The best order of 5 unequal ions in a linear harmonic trap

5 classical particles move on the x axis: 3 of kind A (charge q = 2, trap energy x²), 1 of kind B (charge q = 3, trap energy 1.5x²) and 1 of kind C (charge q = 6, trap energy 3x²). A pair at distance r adds qq′/r. Find the order in the ground state, and enclose its energy E₀.

Bounds, including the cost of other orders, are rounded outwards (lower ones down, upper ones up), and the closest rival's energy down and its slack up. Percentages come from the printed bounds.

Clusters first. Write each trap energy as kx²/2. The k total 15, so Lagrange's identity bounds the trap energy below by Σ_pairs kk′r²/30, and each pair can be minimized alone.
pair | number | energy | best r | minimum
AA | 3 | (2/15)r² + 4/r | 2.466 | 2.4329
AB | 3 | (1/5)r² + 6/r | 2.466 | 3.6493
AC | 3 | (2/5)r² + 12/r | 2.466 | 7.2986
BC | 1 | (3/5)r² + 18/r | 2.466 | 10.9480
So E₀ ≥ 51.09. The sum of a triple's three such pair energies has the minimum (certified as below) AAA 8.143 (×1), ABA 10.728 (×3), ACA 18.256 (×3), ACB 23.635 (×3). Each pair lies in 3 triples, and dividing the total by 3 gives E₀ ≥ 55.33. The 5 clusters of 4, divided by 3, give 59.30.

In a fixed order each pair energy is convex in x′ − x, so it lies above its tangent at trial positions, a constant force qq′/r². The particles then decouple. With G the net force on one from the others, minimizing kx²/2 − Gx gives E ≥ E_trial − Σ (kx − G)²/(2k) for that whole order. Take AACBA at −2.75, −1.63, −0.17, 1.44, 2.72. For each later particle, a row gives the distance, the pair energy and the force on that particle.
A₁ | 1.12, 3.5714, 3.189 | 2.58, 4.6512, 1.803 | 4.19, 1.432, 0.342 | 5.47, 0.7313, 0.134
A₂ | 1.46, 8.2192, 5.63 | 3.07, 1.9544, 0.637 | 4.35, 0.9195, 0.211
C₃ | 1.61, 11.1801, 6.944 | 2.89, 4.1522, 1.437
B₄ | 1.28, 4.6875, 3.662
particle | G | kx | slack
A₁ | −5.468 | −5.5 | 0.00026
A₂ | −3.289 | −3.26 | 0.00021
C₃ | −0.948 | −1.02 | 0.00043
B₄ | 4.261 | 4.32 | 0.00058
A₅ | 5.444 | 5.44 | 4.0×10⁻⁶
The rows' pair energies sum to 10.3859 + 11.0931 + 15.3323 + 4.6875, and the trap adds 20.8149. The minimum for AACBA is therefore in [62.3122, 62.3138].

trial for AACBA | lower | upper | gap/E₀
equal spacing 1.4 from −2.9, matched to the equilibrium | 58.6 | 62.9 | 6.9%
equilibrium rounded to 0.1 | 62.18 | 62.35 | 0.27%
equilibrium rounded to 0.01 | 62.3122 | 62.3138 | 0.0026%
equilibrium rounded to 0.001 | 62.313483 | 62.313508 | 4.0×10⁻⁵%
Measured from the final upper bound, the cluster bounds leave 18%, 11% and 4.8%.

The closest rival, AACAB, taken at −2.75, −1.64, −0.18, 1.25, 2.45, has the unbalanced forces −0.035, 0.059, 0.056, −0.069, −0.0004, so it can't go below its energy less its slack, 62.648 − 0.003 = 62.645. Certifying all 10 orders (up to reflection) at their equilibria, in interval arithmetic, took 0.01 s.
rank | order | spacings | E, at least
1 | AACBA | 1.12, 1.46, 1.61, 1.28 | 62.313503
2 | AACAB | 1.12, 1.46, 1.42, 1.20 | 62.647
3 | AABCA | 1.09, 1.11, 1.56, 1.67 | 62.712
4 | ABACA | 1.25, 1.09, 1.39, 1.67 | 62.806
5 | AAACB | 1.08, 0.96, 1.38, 1.75 | 62.945
6 | ACAAB | 1.66, 1.37, 0.93, 1.16 | 63.221
7 | AABAC | 1.08, 1.08, 1.04, 1.41 | 64.18
8 | AAABC | 1.07, 0.93, 1.04, 1.58 | 64.24
9 | ABAAC | 1.24, 1.05, 0.90, 1.39 | 64.36
10 | BAAAC | 1.15, 0.90, 0.89, 1.39 | 64.80
The first equilibrium's energy is at most 62.313504. So 62.313503 ≤ E₀ ≤ 62.313504, and the ground state is AACBA. Any inequivalent order costs at least 0.33 more, about 0.53% of E₀.